Temple and Schur bounds for Cr₃Ni as a cubane

Sites 1, 2, 4 are Cr³⁺ (s = 3/2); site 3 is Ni²⁺ (s = 1). H = Σ J Sᵢ·Sⱼ over 6 bonds (model values, cm⁻¹):
J = 24 on 2–3
J = 22 on 1–2
J = 20 on 1–4, 2–4, 3–4
J = 16 on 1–3
Bound E(S), the lowest energy of total spin S, and find the ground state's spin.

Bounds are rounded outwards (lower ones down, upper ones up), and the terms of Schur's sum are rounded up. Errors and differences come from the printed numbers.

With S(…) summing spins, H is H₀ = 16 S₁·S₃ + 22 S(1,3)·S₂ + 20 S(1,2,3)·S₄ plus V = 2 S₂·S₃. If S(1,3) and S(1,2,3) have spins a and b, H₀ has Kambe's levels ε = −3 a(a+1) + b(b+1) + 10 S(S+1) − 124.75. Also 2 S₂·S₃ ≥ −2×1×(3/2 + 1) = −5.

By Weyl, a sector's nth level is at least its nth ε − 5; ρ is this bound for n = 2. Its first Kambe state has ⟨H⟩ = η ≥ E, where each bond of V adds J × projection factors × the dot product of the groups it joins. V's squared elements w to other states follow from 6j symbols, and only nonzero ones are listed. Temple gives E ≥ η − Σw/(ρ − η) if η < ρ. The Schur complement gives E ≥ L if L < ρ and Σ w/(ε − 5 − L) ≤ η − L.

S = 1/2, 6 multiplets: (a, b) = (5/2, 1) at ε = −141.5, (5/2, 2) at −137.5, (3/2, 1) at −126.5, (3/2, 2) at −122.5, …
  η = −141.5 + 2×(2/5)×(−21/4) = −145.7, and ρ = −142.5.
  To (3/2, 1) at −126.5: w = 2²×27/50 = 2.16
  Temple: E ≥ −145.7 − 2.16/3.2 ≥ −146.375.
  Schur: L = −145.851 works, as 2.16/14.351 ≤ 0.1506 ≤ 0.151.

S = 3/2, 9 multiplets: (a, b) = (5/2, 1) at ε = −111.5, (5/2, 2) at −107.5, (5/2, 3) at −101.5, (3/2, 0) at −98.5, …
  η = −111.5 + 2×(2/5)×(−21/4) = −115.7, and ρ = −112.5.
  To (3/2, 1) at −96.5: w = 2²×27/50 = 2.16
  Temple: E ≥ −115.7 − 2.16/3.2 ≥ −116.375.
  Schur: L = −115.851 works, as 2.16/14.351 ≤ 0.1506 ≤ 0.151.

Diagonalization certifies −145.822239 ≤ E(1/2) ≤ −145.822238. Errors from that upper end, relative to η − E ≈ −145.7 + 145.822238 = 0.122238, with Schur and Ritz keeping the lowest Kambe states exactly:
  Weyl: ≥ −146.5 (554%)
  Temple: ≥ −146.375 (452%)
  1 to 2 states: ≥ −145.851 (24%), ≤ −145.7 (100%)
  3 states: ≥ −145.82261 (0.30%), ≤ −145.8209 (1.1%)
  5 states: ≥ −145.822239 (<0.01%), ≤ −145.822238 (<0.01%)
Second-order perturbation theory, −145.7 − 2.16/15 ≈ −145.844, is too low by 18% of η − E.

For other spins Weyl gives E(5/2) ≥ −66.5 from (5/2, 1), E(7/2) ≥ 7.5 from (5/2, 2), E(9/2) ≥ 103.5 from (5/2, 3), and no less for the rest. So S = 1/2 is lowest, by between −115.851 + 145.822238 = 29.971238 and −115.7 + 145.822239 = 30.122239 cm⁻¹.